A four-state model of the occupation of π₄ in 1,2-oxaborine, bounded by hand

1,2-Oxaborine, C₄H₅BO, is the planar ring O–BH–CH–CH–CH–CH, numbered 1 to 6 in that order. The ring atoms lie on a circle in the yz plane, with z pointing from its centre to O1 and numbers increasing from +z towards +y, and outside bonds are radial. It has O1–B2 = 1.39, B2–C3 = 1.53, C3–C4 = 1.38, C4–C5 = 1.43, C5–C6 = 1.37, C6–O1 = 1.33, B–H = 1.19 and C–H = 1.09 Å. Take the Coulomb Hamiltonian Ĥ of 6 π electrons (36 more are frozen) in 6 orbitals: π₁² π₂² π₃² of Hartree–Fock (RHF) in cc-pVDZ, and the 3 virtual π combinations closest to the STO-3G space. A is the occupation of π₄, the number of electrons in that orbital.

Keep only the RHF determinant Φ and the normalized parts π₃² → π₄² of ĤΦ, π₂² → π₄² of ĤΦ and π₃² → π₅² of ĤΦ. In that order, rounding defines a finite model. With rows separated by semicolons, the energy above Φ's, in 0.01 Eh, is
H = [0, 6, 7, 6; 6, 57, 7, 6; 7, 7, 77, 0; 6, 6, 0, 73],
and A = 0.1B, with
B = [0, 0, 0, 0; 0, 20, 0, 0; 0, 0, 20, 0; 0, 0, 0, 0].
Enclose ⟨B⟩ in the lowest eigenvector ψ of H, whose eigenvalue is E₀. Bounds are rounded outwards.

The bounds on s² and 2sΔ, and the second proof's energy U, are rounded up before they are used. Widths and the percentage come from the printed numbers.

Without its first row and column, H has Gershgorin discs that start at 57 − 7 − 6 = 44, 77 − 7 = 70 and 73 − 6 = 67. By interlacing, its second eigenvalue is at least β = 44. The discs of B give 0 ≤ B ≤ 20. A trial vector with mean energy U and variance σ² is within an angle of ψ whose sine s obeys s² ≤ σ²/(σ² + (β − U)²). If B has mean b and variance Δ² in it, splitting ψ along and across it gives b − 2sΔ − s²(b − 0) ≤ ⟨B⟩ ≤ b + 2sΔ + s²(20 − b).

Φ itself has U = b = 0, σ² = 6² + 7² + 6² = 121 and Δ² = 0. So s² ≤ 121/(121 + 44²) ≈ 0.0589, 2sΔ ≤ 0, and ⟨B⟩ lies in [0.0, 1.2].

First-order perturbation theory gives (1, −6/57, −7/77, −6/73), and 20 times that rounds to v = (20, −2, −2, −2). Then v·v = 412, Hv = (−38, −20, −28, −38) and Bv = (0, −40, −40, 0), so U = −588/412 ≈ −1.42718, σ² = 4072/412 − U² ≈ 7.8466, b = 160/412 ≈ 0.388 and Δ² = 3200/412 − b² ≈ 7.616. So s² ≤ 7.8466/(7.8466 + 45.427²) ≈ 0.00379, 2sΔ ≤ 0.340, and ⟨B⟩ lies in [0.04, 0.81].

Correcting each entry but the first by its residual over H_ii − U gives (20, −2 + 22.9/58.4, −2 + 30.9/78.4, −2 + 40.9/74.4), and 5 times that rounds to v = (100, −8, −8, −7). Then v·v = 10177, Hv = (−146, 46, 28, 41) and Bv = (0, −160, −160, 0), so U = −15479/10177 ≈ −1.520979, σ² = 25897/10177 − U² ≈ 0.23128, b = 2560/10177 ≈ 0.252 and Δ² = 51200/10177 − b² ≈ 4.968. So s² ≤ 0.23128/(0.23128 + 45.521²) ≈ 0.000112, 2sΔ ≤ 0.0472, and ⟨B⟩ lies in [0.204, 0.301].

A second proof needs no gap. If H + λB − L is positive, its mean in ψ gives λ⟨B⟩ ≥ L − E₀ ≥ L − U, with U = −1.5209 from the last v. Each L is just under the lowest eigenvalue of H + λB, found numerically, at the best of 12 round λ of each sign. For λ = 0.2 and L = −1.4723 that matrix is [1.4723, 6, 7, 6; 6, 62.4723, 7, 6; 7, 7, 82.4723, 0; 6, 6, 0, 74.4723]. Eliminating from the last row up, exactly but shown rounded, leaves [0.9889, 5.5166, 7; 5.5166, 61.9889, 7; 7, 7, 82.4723], then [0.39476, 4.92246; 4.92246, 61.39476], and finally 0.39476 − 4.92246²/61.39476 ≈ 9×10⁻⁵. All pivots are positive, so ⟨B⟩ ≥ (−1.4723 + 1.5209)/0.2 = 0.243.

For λ = −0.2 and L = −1.5818 that matrix is [1.5818, 6, 7, 6; 6, 54.5818, 7, 6; 7, 7, 74.5818, 0; 6, 6, 0, 74.5818]. Eliminating from the last row up, exactly but shown rounded, leaves [1.09911, 5.51731, 7; 5.51731, 54.09911, 7; 7, 7, 74.5818], then [0.44211, 4.86031; 4.86031, 53.44211], and finally 0.44211 − 4.86031²/53.44211 ≈ 9×10⁻⁵. All pivots are positive, so ⟨B⟩ ≤ (−1.5818 + 1.5209)/(−0.2) = 0.3045.

The second proof's interval is 1.6 times narrower than the first proof's best. Together they put ⟨B⟩ in [0.243, 0.301], and this model's ⟨A⟩ in [0.0243, 0.0301]. Diagonalization (uncertified) gives E₀ = −1.5240, a second eigenvalue of 53.2 against β = 44, and ⟨B⟩ = 0.273, of whose size the width is 21%. With all ¹A′ states of these orbitals, ⟨A⟩ would be 0.07; the bounds cover neither the truncation nor the rounding.